Charge transfer with three strictly correlated electrons on 11 sites of a honeycomb lattice

A finite lattice model has three electrons, at most one per site. Along two unit vectors at 60°, the sites are A (5,0), B (1,1), C (3,1), D (4,1), E (1,2), F (2,2), G (0,3), H (3,3), J (0,4), K (1,4), L (1,5):

         A
  B   C D
   E F
  G     H
   J K
      L

The Coulomb pair energy 120/r is rounded to w = 120, 69, 60, 45, 40, 35, 33, 30, 28, 26 at squared distances r² = 1, 3, 4, 7, 9, 12, 13, 16, 19, 21. For 0 ≤ x ≤ 0.6 the mean occupations are ρ = A 0.1, B 0.1, C 0.1, D x, E 0.1 + x, F 0.2, G 0.3, H 0.2, J 0.7 − x, K 0.6 − x, L 0.6. A plan is a mixture of configurations (lists of occupied sites) with these means, and V(x) is the least mean repulsion of any plan.

The pair energies are
   B  C   D   E   F   G  H   J   K   L
A 33 69 120  35  45  28 45  26  30  26
B    60  40 120  69  69 35  45  40  30
C       120  69 120  45 60  40  45  35
D            45  69  35 69  33  40  33
E               120 120 45  69  60  40
F                    69 69  60  69  45
G                       40 120  69  45
H                           45  69  60
J                              120  69
K                                  120

Lower bounds. For a potential u on the sites, let c be the least of repulsion minus summed u over the 165 configurations. Averaging over a plan gives V(x) ≥ c + Σ u_i ρ_i(x), a line of slope u_D + u_E − u_J − u_K. Each u below is optimal at the stated x, and a configuration that attains c is in brackets.
1. At x = 0, u = (0, 29, 29, 17, 63, 59, 77, 58, 133, 175, 114) has c = 176 − 308 = −132 (AJK) and Σuρ = 325.1 − 228x, so V ≥ 193.1 − 228x.
2. At x = 0.6, u = (0, 50, 50, 24, 84, 84, 65, 36, 46, 44, 17) has c = 142 − 149 = −7 (AFG) and Σuρ = 130.7 + 18x, so V ≥ 123.7 + 18x.
3. Lines 1 and 2 cross at x ≈ 0.28, where u = (0, 32, 32, 20, 66, 62, 65, 49, 84, 99, 68) has c = 125 − 165 = −40 (AEK) and Σuρ = 213.7 − 97x, so V ≥ 173.7 − 97x.
4. Lines 1 and 3 cross at x ≈ 0.15, where u = (0, 26, 26, 17, 60, 56, 64, 51, 113, 155, 97) has c = 127 − 219 = −92 (AGK) and Σuρ = 282.1 − 191x, so V ≥ 190.1 − 191x.
5. Lines 2 and 3 cross at x ≈ 0.43, where u = (0, 28, 32, 20, 62, 66, 57, 32, 72, 70, 43) has c = 125 − 132 = −7 (AEK) and Σuρ = 167.1 − 60x, so V ≥ 160.1 − 60x.
6. Lines 1 and 4 cross at x ≈ 0.08, where u = (0, 29, 29, 17, 63, 59, 77, 51, 126, 168, 107) has c = 127 − 245 = −118 (AGK) and Σuρ = 310.4 − 214x, so V ≥ 192.4 − 214x.
7. Lines 3 and 4 cross at x ≈ 0.17, where u = (0, 26, 26, 17, 60, 56, 64, 51, 88, 130, 97) has c = 127 − 194 = −67 (AGK) and Σuρ = 249.6 − 141x, so V ≥ 182.6 − 141x.
8. Lines 3 and 5 cross at x ≈ 0.37, where u = (0, 36, 32, 20, 70, 66, 65, 47, 80, 93, 66) has c = 125 − 163 = −38 (AEK) and Σuρ = 207.3 − 83x, so V ≥ 169.3 − 83x.
9. Lines 2 and 5 cross at x ≈ 0.47, where u = (0, 24, 32, 20, 58, 66, 53, 36, 42, 44, 17) has c = 125 − 102 = 23 (AEK) and Σuρ = 113.7 − 8x, so V ≥ 136.7 − 8x.
10. Lines 3 and 7 cross at x ≈ 0.20, where u = (0, 29, 29, 17, 63, 59, 65, 49, 84, 99, 68) has c = 125 − 162 = −37 (AEK) and Σuρ = 212.2 − 103x, so V ≥ 175.2 − 103x.
11. Lines 3 and 8 cross at x ≈ 0.31, where u = (0, 36, 32, 20, 70, 66, 67, 49, 82, 97, 68) has c = 125 − 167 = −42 (AEK) and Σuρ = 213.3 − 89x, so V ≥ 171.3 − 89x.
12. Lines 7 and 10 cross at x ≈ 0.19, where u = (0, 26, 26, 17, 60, 56, 62, 49, 84, 126, 95) has c = 125 − 186 = −61 (AEK) and Σuρ = 242.2 − 133x, so V ≥ 181.2 − 133x.

Upper bounds. At both ends, and wherever the highest line changes, a plan attains it:
x = 0: 0.2 FJL + 0.2 GKL + 0.1 AJK + 0.1 BJK + 0.1 CJL + 0.1 EJL + 0.1 GHK + 0.1 HJK costs 0.2·174 + 0.2·234 + 0.1·176 + 0.1·205 + 0.1·144 + 0.1·178 + 0.1·178 + 0.1·234 = 193.1.
Lines 1 and 6, x = 0.7/14 = 0.05: 0.2 FJL + 0.2 GHK + 0.1 AJK + 0.1 CJL + 0.1 EJL + 0.1 GKL + 0.05 BJK + 0.05 BJL + 0.05 DJK + 0.05 EKL costs 0.2·174 + 0.2·178 + 0.1·176 + 0.1·144 + 0.1·178 + 0.1·234 + 0.05·205 + 0.05·144 + 0.05·193 + 0.05·220 = 181.7.
Lines 6 and 4, x = 2.3/23 = 0.1: 0.2 FJL + 0.2 GHK + 0.1 AJK + 0.1 BJL + 0.1 CJL + 0.1 DGK + 0.1 EJL + 0.1 EKL costs 0.2·174 + 0.2·178 + 0.1·176 + 0.1·144 + 0.1·144 + 0.1·144 + 0.1·178 + 0.1·220 = 171.
Lines 4 and 7, x = 7.5/50 = 0.15: 0.2 FJL + 0.1 AGK + 0.1 BJL + 0.1 CJL + 0.1 DGK + 0.1 EHK + 0.1 EJL + 0.1 GHK + 0.05 DJL + 0.05 EKL costs 0.2·174 + 0.1·127 + 0.1·144 + 0.1·144 + 0.1·144 + 0.1·174 + 0.1·178 + 0.1·178 + 0.05·135 + 0.05·220 = 161.45.
Lines 7 and 12, x = 1.4/8 = 0.175: 0.2 FJL + 0.15 DGK + 0.15 EHK + 0.1 AGK + 0.1 BJL + 0.1 CJL + 0.1 EJL + 0.05 GHL + 0.025 DJL + 0.025 EKL costs 0.2·174 + 0.15·144 + 0.15·174 + 0.1·127 + 0.1·144 + 0.1·144 + 0.1·178 + 0.05·145 + 0.025·135 + 0.025·220 = 157.925.
Lines 12 and 10, x = 6/30 = 0.2: 0.2 EHK + 0.2 FJL + 0.1 AGK + 0.1 BJL + 0.1 CJL + 0.1 DGK + 0.1 DGL + 0.1 EJL costs 0.2·174 + 0.2·174 + 0.1·127 + 0.1·144 + 0.1·144 + 0.1·144 + 0.1·113 + 0.1·178 = 154.6.
Lines 10 and 3, x = 1.5/6 = 0.25: 0.2 FJL + 0.15 DGL + 0.15 EHK + 0.1 AEK + 0.1 DGK + 0.1 EJL + 0.05 BHJ + 0.05 BJL + 0.05 CGL + 0.05 CJL costs 0.2·174 + 0.15·113 + 0.15·174 + 0.1·125 + 0.1·144 + 0.1·178 + 0.05·125 + 0.05·144 + 0.05·125 + 0.05·144 = 149.45.
Lines 3 and 11, x = 2.4/8 = 0.3: 0.2 DGL + 0.2 FJL + 0.1 AEK + 0.1 BHJ + 0.1 CGL + 0.1 DEK + 0.1 EHK + 0.1 EJL costs 0.2·113 + 0.2·174 + 0.1·125 + 0.1·125 + 0.1·125 + 0.1·145 + 0.1·174 + 0.1·178 = 144.6.
Lines 11 and 8, x = 2/6 = 1/3: 1/6 DEK + 1/6 DGL + 1/6 FJL + 0.1 AEK + 0.1 BHJ + 0.1 CGL + 1/15 EHL + 1/15 EJL + 1/30 EHJ + 1/30 FGL costs (1/6)·145 + (1/6)·113 + (1/6)·174 + 0.1·125 + 0.1·125 + 0.1·125 + (1/15)·145 + (1/15)·178 + (1/30)·159 + (1/30)·159 = 4249/30.
Lines 8 and 5, x = 9.2/23 = 0.4: 0.2 DEL + 0.1 AEK + 0.1 BHJ + 0.1 CGL + 0.1 DEK + 0.1 DGL + 0.1 EHJ + 0.1 FGL + 0.1 FJL costs 0.2·118 + 0.1·125 + 0.1·125 + 0.1·125 + 0.1·145 + 0.1·113 + 0.1·159 + 0.1·159 + 0.1·174 = 136.1.
Lines 5 and 9, x = 23.4/52 = 0.45: 0.3 DEL + 0.15 FGL + 0.1 BHJ + 0.1 CGL + 0.1 DEK + 0.1 EHJ + 0.05 AEK + 0.05 AFJ + 0.05 DGL costs 0.3·118 + 0.15·159 + 0.1·125 + 0.1·125 + 0.1·145 + 0.1·159 + 0.05·125 + 0.05·131 + 0.05·113 = 133.1.
Lines 9 and 2, x = 13/26 = 0.5: 0.4 DEL + 0.1 AFG + 0.1 BHJ + 0.1 CGL + 0.1 DEK + 0.1 EHJ + 0.1 FGL costs 0.4·118 + 0.1·142 + 0.1·125 + 0.1·125 + 0.1·145 + 0.1·159 + 0.1·159 = 132.7.
x = 0.6: 0.5 DEL + 0.1 AFG + 0.1 BGH + 0.1 CEL + 0.1 DEJ + 0.1 FGH costs 0.5·118 + 0.1·142 + 0.1·144 + 0.1·144 + 0.1·147 + 0.1·178 = 134.5.
Mixing neighbouring plans attains it in between, so V is exact throughout. Its greatest sag below its end-to-end chord is 19.23, and relative to that the largest gap was 91% with 2 lines, 13% with 3 or 4, 6.4% with 5 or 6, 4.5% with 7 or 8, 1.5% with 9 and 0.82% with 10 or 11.

At a kink two potentials are optimal, so their difference stops a combination of counts n from fluctuating:
x | slope | in every optimal plan
0.05 | −228 → −214 | n(HJKL) = 2
0.1 | −214 → −191 | 3n(ADH) − 7n(L) − 10n(GJK) = −17, and also n(ADHL) = 1
0.15 | −191 → −141 | n(JK) = 1
0.175 | −141 → −133 | 2n(JK) + n(GHL) = 3
0.2 | −133 → −103 | 10n(KL) + n(ADHJ) = 11
0.25 | −103 → −97 | n(BCDEF) = 1
0.3 | −97 → −89 | 2n(BEF) + n(G) − n(JK) = 1, and also n(GJK) = 1
1/3 | −89 → −83 | 2n(K) + n(GHJL) = 2
0.4 | −83 → −60 | 8n(ACDF) − 7n(H) − 15n(KL) = −7, and also n(HKL) = 1
0.45 | −60 → −8 | 2n(H) − 2n(BEG) − 13n(KL) − 15n(J) = −15, and also n(JKL) = 1
0.5 | −8 → 18 | 13n(BE) + 9n(CF) + 6n(G) + 2n(DJ) = 15, and also n(BEG) = 1
For any bias b between −60 and −8, V(x) − bx is least at x = 0.45.